The mixture A₂B in a three-dimensional trap, with Coulomb forces

Two bosons A of mass 1 and one particle B of mass 3 move in ℝ³, each with p²/2m + ½mx² (ħ = ω = 1). A pair at distance r has V = 4/r for AA and V = 4/r for AB. E is the ground-state energy.

Bounds, including those on the pairs' levels, are rounded outwards (lower ones down, upper ones up). The gap and its percentage come from the printed numbers.

The total mass is 2 + 3 = 5. Post's identity makes H − 3/2 a sum of pair terms ½wp² + ½kr² + V, with k = mm′/5 and w = (m + m′)²/(5mm′). Bazley's projection certifies their levels.
pair | number | k | w | √(wk) | first order | level ≥
AA | 1 | 1/5 | 4/5 | 0.4000 | 0.6000 + 3.1915 | 2.5682
AB | 2 | 3/5 | 16/15 | 0.8000 | 1.2000 + 3.9088 | 3.9134
So E ≥ 1.5 + 2.5682 + 2 × 3.9134 = 11.8950.

The internal kinetic energy of A₂ can be reshared, since any normalized mix of pᵢ − P/N, pⱼ − P′/N′ and two species' relative momentum is conjugate to r, with P and P′ their total momenta. A share s from N bosons of total mass M gives like pairs w = 4s/M, and n unlike pairs √w = Σ√(s(N − 1)²/Mn) + √((M + M′)²/5MM′n). A gives 0.38 (was 2/5) to AA and 0.62 (was 3/5) to AB (0.33 s to optimize).
pair | w, rounded down | √(wk) | first order | level ≥
AA | 0.38 × 2 ≥ 0.76000 | 0.38987 | 0.5848 + 3.2327 | 2.5588
AB | [√(0.62 × 1/4) + √(5/12)]² ≥ 1.0799 | 0.8049 | 1.2074 + 3.8968 | 3.9182
Now E ≥ 1.5 + 2.5588 + 2 × 3.9182 = 11.8952.

From above take exp(−½Σar²), with a = 0.033 for AA and 0.27 for AB. A pair has ⟨r²⟩ = (3/2)R and ⟨1/r⟩ = 2/√(πR), where R is its resistance in a network of conductances a. Modes within A have stiffness 2 × 0.033 + 1 × 0.27 = 0.336. Energies are rounded up.
pair | R | (3/4)a(1/m + 1/m′) | (3/4)kR | ⟨V⟩ | all such pairs
AA | 2/0.336 ≈ 5.9524 | 0.0495 | 0.8929 | 1.8500 | 2.7924
AB | (1/2)/0.336 + 1/0.5400 ≈ 3.3399 | 0.2700 | 1.5030 | 2.4698 | 8.4856
With the centre of mass, E ≤ 12.7780.

So 11.8952 ≤ E ≤ 12.7780. The gap 0.8828 is 13% of the trial state's Σ|⟨V⟩| = 6.79, and resharing gained little. Gaussians of the unrounded widths overshoot the reshared levels by totals of 0.2799 for AA and 0.5942 for AB, leaving 0.0087 for the trial state's extra kinetic energy and rounding.

Scaling every V gives:
V for AB | A's share to AB | Post | reshared | upper
0.8/r | 0.65 | 6.448 | 6.449 | 6.529
16/r | 0.6 | 24.896 | 24.896 | 28.612